Ground-state bootstrap of a loop of three Josephson junctions

Superconducting islands 1 and 2 and the ground, 0, are joined by the junctions 1–0, 1–2 (flux phase π/2) and 2–0 (area 2). A junction of the default area, 1, has capacitance C and Josephson energy 1, in units of e²/2C. A further capacitance 0.5C joins 1–2. H = 4nᵀc⁻¹n + V, where c is the capacitance matrix in units of C, nⱼ = −i ∂/∂φⱼ counts Cooper pairs, with no cut-off, and
  V = −cos φ₁ − 2 cos φ₂ + sin(φ₁ − φ₂).
Bound the ground energy E₀ on both sides.

Bounds, including derived ones, are rounded outwards (lower ones down, upper ones up). Gaps and growth factors come from the printed numbers.

Here c = [2.5, −1.5; −1.5, 3.5], so the charging energy is (28n₁² + 24n₁n₂ + 20n₂²)/13. For an angle θ, write i[H, θ] = 2κm with [θ, m] = i, and V′ = i[m, V]. The stationarity of m sin tθ is the recursion 2κt⟨m cos tθ m⟩ = ⟨V′ sin tθ⟩ − ½κt³⟨cos tθ⟩. For instance, at t = 1:
  θ = φ₁: κ = 28/13, m = (7n₁ + 3n₂)/7, V′ = (7 sin φ₁ + 6 sin φ₂ + 4 cos(φ₁ − φ₂))/7
    ⟨m cos θ m⟩ = (91 − 196⟨cos φ₁⟩ + 52⟨sin φ₂⟩ − 91⟨cos 2φ₁⟩ − 78⟨cos(φ₁ + φ₂)⟩ + 78⟨cos(φ₁ − φ₂)⟩ + 52⟨sin(2φ₁ − φ₂)⟩)/784
  θ = φ₁ − φ₂: κ = 24/13, m = (2n₁ − n₂)/3, V′ = (2 sin φ₁ − 2 sin φ₂ + 3 cos(φ₁ − φ₂))/3
    ⟨m cos θ m⟩ = (26⟨cos φ₁⟩ + 26⟨cos φ₂⟩ − 72⟨cos(φ₁ − φ₂)⟩ − 26⟨cos(2φ₁ − φ₂)⟩ − 26⟨cos(φ₁ − 2φ₂)⟩ + 39⟨sin(2φ₁ − 2φ₂)⟩)/288
  θ = φ₂: κ = 20/13, m = 0.6n₁ + n₂, V′ = 0.6 sin φ₁ + 2 sin φ₂ − 0.4 cos(φ₁ − φ₂)
    ⟨m cos θ m⟩ = (130 − 26⟨sin φ₁⟩ − 100⟨cos φ₂⟩ − 39⟨cos(φ₁ + φ₂)⟩ + 39⟨cos(φ₁ − φ₂)⟩ − 130⟨cos 2φ₂⟩ + 26⟨sin(φ₁ − 2φ₂)⟩)/400

For a real periodic F, H is the local energy ε = (H exp F)/exp F plus a positive form in the operators ∂ⱼ − ∂ⱼF. Take
  F = 0.25 cos φ₁ + 0.63 cos φ₂ − 0.29 sin(φ₁ − φ₂)
  ∂₁F = −0.25 sin φ₁ − 0.29 cos(φ₁ − φ₂)
  ∂₂F = −0.63 sin φ₂ + 0.29 cos(φ₁ − φ₂)
  ε = (−29266 − 30000 cos φ₁ + 7308 sin φ₁ − 67000 cos φ₂ − 5800 sin φ₂ + 4375 cos 2φ₁ + 9450 cos(φ₁ + φ₂) − 9450 cos(φ₁ − φ₂) + 30200 sin(φ₁ − φ₂) + 19845 cos 2φ₂ − 5800 sin(2φ₁ − φ₂) − 7308 sin(φ₁ − 2φ₂) − 5046 cos(2φ₁ − 2φ₂))/65000
A sum of squares proves ε ≥ −1.83, so E₀ ≥ −1.83. With more harmonics,
  F = 0.3 cos φ₁ + 0.82 cos φ₂ − 0.01 cos(φ₁ + φ₂) + 0.03 cos(φ₁ − φ₂) − 0.35 sin(φ₁ − φ₂) − 0.05 cos 2φ₂
  ε = (−23921 − 11336 cos φ₁ + 5740 sin φ₁ − 19960 cos φ₂ − 4200 sin φ₂ + 3144 cos 2φ₁ + 70 sin 2φ₁ + 5640 cos(φ₁ + φ₂) − 700 sin(φ₁ + φ₂) − 5660 cos(φ₁ − φ₂) + 11500 sin(φ₁ − φ₂) + 6816 cos 2φ₂ + 70 sin 2φ₂ − 300 cos(2φ₁ + φ₂) + 360 cos(2φ₁ − φ₂) − 4200 sin(2φ₁ − φ₂) − 1556 cos(φ₁ + 2φ₂) + 1392 cos(φ₁ − 2φ₂) − 5740 sin(φ₁ − 2φ₂) − 4100 cos 3φ₂ + 9 cos(2φ₁ + 2φ₂) − 3648 cos(2φ₁ − 2φ₂) − 630 sin(2φ₁ − 2φ₂) + 80 cos(φ₁ + 3φ₂) − 60 cos(φ₁ − 3φ₂) + 700 sin(φ₁ − 3φ₂) + 250 cos 4φ₂)/32500
Now ε ≥ −1.65, so E₀ ≥ −1.65.

At level L, an operator O combines products of up to L of V's exponentials, and of up to L − 1 with one nⱼ. Every state has ⟨O†O⟩ ≥ 0, and the ground state is stationary and has ⟨O†[H, O]⟩ ≥ 0 too. The least and greatest ⟨H⟩ that they allow bound E₀, by exactly checked semidefinite duals. The gap is from the lower bound to the best trial energy, relative to the energy gained from V, −E₀ ≈ 1.36.

L | operators | lower, from ⟨O†O⟩ alone | lower | upper | gap | seconds
1 | 9 | −1.64 | −1.55 | none | 0.14 | 0.07
2 | 33 | −1.380 | −1.3584 | −0.70 | 0.0019 | 1

Trial states give E₀ ≤ −1.20 (a product state) and E₀ ≤ −1.3558 (all |nⱼ| ≤ 15). With constraints left out at level 2:

restriction | lower | distance from the best trial energy grows by
only multiples of one term's angle | −1.3612 | ×2.1
⟨O†[H, O]⟩ ≥ 0 only at level 1, stationarity kept | −1.378 | ×8.5
no product of two exponentials | −1.394 | ×15
no new operator uses φ₁ | −1.372 | ×6.2
no new operator uses φ₂ | −1.399 | ×17

The constraints bound other means too. The last two columns are uncertified.

mean of | certified at level 2, with ⟨H⟩ ≤ the trial energy | an optimum of ⟨O†O⟩ ≥ 0 at level 1 | product state
cos φ₁ | [0.397, 0.424] | 0.45 | 0.41
sin(φ₁ − φ₂) | [−0.454, −0.424] | −0.48 | −0.22
cos φ₂ | [0.664, 0.686] | 0.69 | 0.69
n₁² | [0.188, 0.220] | 0.16 | 0.13
n₁n₂ | [−0.125, −0.105] | −0.093 | 0 within 10⁻⁴
cos(φ₁ − φ₂) | [0.295, 0.322] | 0.35 | 0.25
n₂² | [0.385, 0.420] | 0.31 | 0.34

With a flux phase of 0 on junction 1–2 instead, level 2 and a trial state put E₀ in [−1.6247, −1.6206], lower by at least 0.262. With a flux phase of π on junction 1–2 instead, level 2 and a trial state put E₀ in [−0.97872, −0.97786], higher by at least 0.377. Second-order perturbation theory gives −1.803, which is provably too low. The harmonic approximation min V + ½Σω, with min V ≈ −3.520 and ω ≈ 2.24, 2.70, gives −1.05, which is provably too high.